Weighted clusters for the spin-1/2 XY model on the centred pyrochlore lattice, J = (−0.8, −1), Δ = 0

Spins 1/2 sit on the infinite centred pyrochlore lattice (an extra site inside every tetrahedron). Its 3D cell has six sites (A1 to A4, B1, B2), and A2(0,1,0) is A2 shifted by (0,1,0) cells. Each cell's 20 bonds form two symmetry classes:
class 1, J₁ = −0.8: A1–A2, A1–A2(0,1,0), A1–A3, A1–A3(1,0,0), A1–A4, A1–A4(0,0,−1), A2–A3, A2–A3(1,−1,0), A2–A4, A2–A4(0,−1,−1), A3–A4, A3–A4(−1,0,−1) (making a connected net)
class 2, J₂ = −1: A1–B1, A1–B2, A2–B1(0,−1,0), A2–B2, A3–B1(−1,0,0), A3–B2, A4–B1(0,0,1), A4–B2 (spokes, making a connected net)
H = Σ J (SˣᵢSˣⱼ + SʸᵢSʸⱼ + Δ SᶻᵢSᶻⱼ) counts each bond once, with Δ = 0 and ħ = 1. Bound the ground-state energy per site, e.

Bounds are rounded outwards (lower ones down, upper ones up). Unless stated otherwise, gaps and percentages come from the printed numbers.

Let t₁, t₂ be the means of ⟨SˣSˣ + SʸSʸ⟩ over each class and z₁, z₂ those of ⟨SᶻSᶻ⟩ over each class. Then e = −1.6 t₁ − (4/3)t₂. One bond splits by its total Sᶻ, with levels −0.4, 0.4, 0 in class 1; −0.5, 0.5, 0 in class 2. Term by term, e ≥ −2 × 0.4 − (4/3) × 0.5 > −1.4667.

Any state bounds e from above. These repeat a unit along the given cell vectors, perhaps with commuting or disjoint gates on top, so that interval arithmetic can evaluate them on the infinite lattice.
optimized unit | repeated by | e ≤
six unentangled spins | (1,0,0) (0,1,0) (0,0,1) | −0.7333
six spins with 20 commuting gates exp(−iθSᶻSᶻ), one a bond, in local axes | (1,0,0) (0,1,0) (0,0,1) | −0.7756
one 16-site and one 8-site cluster | (1,1,1) (1,0,2) (1,−1,−1) | −0.7603
one 16-site and one 8-site cluster joined by four 4-site gates | (1,1,1) (1,0,2) (1,−1,−1) | −0.7730

For Anderson's cluster bound, spread one cell's total couplings, −9.6 for t₁, −8 for t₂, 0 for z₁ and 0 for z₂, over the matching terms in a cluster, to make an operator W. Averaged over its symmetry copies, ⟨W⟩ = 6e in the ground state, so e ≥ λ/6 for its lowest eigenvalue λ. The weights can be tuned, and other terms added with weights that cancel over equivalent places, since neither changes that average. These are six of 49 clusters tried with tuned weights, each the best trade-off of bound and simplicity in its size range, except IV, picked as a weaker contrast:
I, B1 with its four neighbours: B1, A1, A2(0,1,0), A3(1,0,0), A4(0,0,−1)
II, A1 with six of its eight neighbours: A1, B1, A2(0,1,0), A3(1,0,0), A4(0,0,−1), B2, A2
III, A1 with its eight neighbours: A1, B1, B2, A2, A3, A4, A2(0,1,0), A3(1,0,0), A4(0,0,−1)
IV, B1 with its four neighbours and four further sites: B1, A1, A2(0,1,0), A3(1,0,0), A4(0,0,−1), B2, B2(1,0,0), B2(0,1,0), B2(0,0,−1)
V, B1 with its four neighbours and seven further sites: B1, A1, B2, A2(0,1,0), A3(1,0,0), A4(0,0,−1), A2, A3, A4, B2(1,0,0), B2(0,1,0), B2(0,0,−1)
VI, a triangle with its ten neighbours: A1, A2, B2, A3, A4, B1, B1(0,−1,0), A1(0,−1,0), A2(0,1,0), A3(1,0,0), A4(0,0,−1), A3(1,−1,0), A4(0,−1,−1)

The table has certified lower bounds on e, with the number of free weights in brackets. The gap is from a row's best bound to the best trial state's energy, relative to that energy's magnitude, 0.7756.
cluster | sites | bonds by class | equal weights | tuned weights | added pair terms | added four-site terms | gap | seconds
I | 5 | 6+4 | −0.8804 | none free | none free | none free | 14% | <0.1
II | 7 | 7+6 | −0.8677 | −0.8436 (16) | −0.8428 (20) | −0.8426 (111) | 8.6% | 0.8
III | 9 | 12+8 | −0.8493 | −0.8222 (4) | none free | −0.8222 (12) | 6.0% | 1
IV | 9 | 6+8 | −0.8403 | −0.8326 (2) | none free | none free | 7.3% | 0.8
V | 12 | 12+11 | −0.8369 | −0.8131 (14) | −0.8088 (24) | not run | 4.3% | 3
VI | 13 | 18+12 | −0.8384 | −0.8060 (20) | −0.8005 (32) | not run | 3.2% | 22
On VI, tuned weights close 52% of the gap from −0.8384 and added pair terms 8.8%.

Number the sites of V from 1 to 12. Each row's terms share its weight evenly.
for | terms | equal weight | mean in a ground state of that W | tuned weight
t₁ | 2–4, 2–5, 2–6 | −2.4 | 0.259 | −6.97
t₁ | 2–7, 2–8, 2–9 | −2.4 | 0.267 | −6.69
t₁ | 4–5, 4–6, 5–6 | −2.4 | 0.276 | 2.26
t₁ | 7–8, 7–9, 8–9 | −2.4 | 0.306 | 1.8
t₂ | 1–2 | −8/11 | 0.270 | −2.3
t₂ | 1–4, 1–5, 1–6 | −24/11 | 0.288 | 0.09
t₂ | 2–3 | −8/11 | 0.267 | −2.09
t₂ | 3–7, 3–8, 3–9 | −24/11 | 0.304 | 1.12
t₂ | 4–11, 5–10, 6–12 | −24/11 | 0.311 | −4.82
z₁ | 2–4, 2–5, 2–6 | 0 | −0.026 | −2.62
z₁ | 2–7, 2–8, 2–9 | 0 | −0.029 | −3.1
z₁ | 4–5, 4–6, 5–6 | 0 | −0.036 | 3.74
z₁ | 7–8, 7–9, 8–9 | 0 | −0.056 | 1.98
z₂ | 1–2 | 0 | −0.031 | −0.01
z₂ | 1–4, 1–5, 1–6 | 0 | −0.042 | 2.69
z₂ | 2–3 | 0 | −0.028 | −0.07
z₂ | 3–7, 3–8, 3–9 | 0 | −0.054 | 1.81
z₂ | 4–11, 5–10, 6–12 | 0 | −0.068 | −4.42
Equal weights let t₁ be 0.259 on 2–4 but 0.306 on the equivalent 7–8. Tuning gives these two terms the weights −2.3 and 0.60, and both means become 0.269 in a mixture of the tuned W's lowest states. For total Sᶻ = 0, 1, 2, 3, 4, W's lowest levels are −4.8782, −4.8192, −4.6250, −4.2315, −3.5155, and no other sector goes below the least of them. With these rounded weights, interval Cholesky factorization proves W ≥ −4.8782, so e ≥ −0.8131.

That optimum still tells apart operators that the lattice makes equivalent. Added terms equalize the sets (a), (b) and (c) in turn, each the best of up to four tried, using seven of the ten further free weights.
set | added terms | mean just before its turn | weight
(a) | SˣSˣ + SʸSʸ on 3–10, 3–11, 3–12 | 0.255 | −0.7
(a) | SˣSˣ + SʸSʸ on 10–11, 10–12, 11–12 | 0.282 | 0.7
(b) | SˣSˣ + SʸSʸ on 1–7, 1–8, 1–9 | 0.256 | 1.85
(b) | SˣSˣ + SʸSʸ on 2–10, 2–11, 2–12 | 0.254 | −4.65
(b) | SˣSˣ + SʸSʸ on 3–4, 3–5, 3–6 | 0.256 | 0.5
(b) | SˣSˣ + SʸSʸ on 4–10, 4–12, 5–11, 5–12, 6–10, 6–11 | 0.261 | 2.3
(c) | Sᶻ₁Sᶻ₇, Sᶻ₁Sᶻ₈, Sᶻ₁Sᶻ₉ | −0.010 | 2
(c) | Sᶻ₂Sᶻ₁₀, Sᶻ₂Sᶻ₁₁, Sᶻ₂Sᶻ₁₂ | −0.012 | −2.79
(c) | Sᶻ₃Sᶻ₄, Sᶻ₃Sᶻ₅, Sᶻ₃Sᶻ₆ | −0.011 | 0.28
(c) | Sᶻ₄Sᶻ₁₀, Sᶻ₄Sᶻ₁₂, Sᶻ₅Sᶻ₁₁, Sᶻ₅Sᶻ₁₂, Sᶻ₆Sᶻ₁₀, Sᶻ₆Sᶻ₁₁ | −0.011 | 0.51
The 18 earlier weights are now −5.46, −5.41, 0.53, 0.74, −3.51, −0.51, −5.59, 1.31, 0.3, −0.97, −0.51, −0.29, 1.77, −0.57, −0.31, −2.57, 3.79, −0.34. With this rounding, W ≥ −4.8548, so e ≥ −0.8092, a gain of 0.0039. With unrounded weights, the three steps bring 55.2%, 29.4% and 15.4% of the gain. The table's −0.8088 comes from a separate certificate, with all 24 free weights tuned to seven decimals.

The best lower bound is the table's entry for VI with added pair terms, whose certificate isn't printed. So −0.8005 ≤ e ≤ −0.7756, which is 0.0423 to 0.0672 below the unentangled state's −0.7333. Quantum Monte Carlo on 1296 sites at temperature 1/40 gives an uncertified −0.7795 ± 0.0002, 84% of the way from the lower bound to the upper.
uncertified mean | optimum of cluster VI | best trial state | difference × coefficient in e
t₁ | 0.2651 | 0.2564 | 0.0139
t₂ | 0.2823 | 0.2741 | 0.0109
z₁ | −0.0186 | −0.0176 | 0.0000
z₂ | −0.0358 | −0.0310 | 0.0000
The last column adds up to 0.0248, which differs from cluster VI's gap of 0.0249 owing to rounding.

Retuning cluster V, without added terms, at other values of Δ gives these bounds, beside its uncertified means:
Δ | e ≥ | t₁ | t₂ | z₁ | z₂
−0.6 | −0.8708 | 0.27 | 0.29 | −0.02 | −0.05
−0.4 | −0.8509 | 0.27 | 0.29 | −0.02 | −0.05
−0.2 | −0.8316 | 0.27 | 0.29 | −0.02 | −0.04
0.2 | −0.7953 | 0.27 | 0.28 | −0.02 | −0.04
0.4 | −0.7783 | 0.27 | 0.28 | −0.02 | −0.03
0.8 | −0.7473 | 0.27 | 0.28 | −0.02 | −0.03
Used as a trial state at another Δ, the original ground state has energy e + (−1.6 z₁ − (4/3)z₂)(Δ), which can't be below that row's bound. Since e ≤ −0.7756, Δ = 0.8 gives 1.6 z₁ + (4/3)z₂ ≤ (−0.7473 + 0.7756)/(−0.8) ≤ −0.035 and Δ = −0.6 gives 1.6 z₁ + (4/3)z₂ ≥ (−0.8708 + 0.7756)/0.6 ≥ −0.159.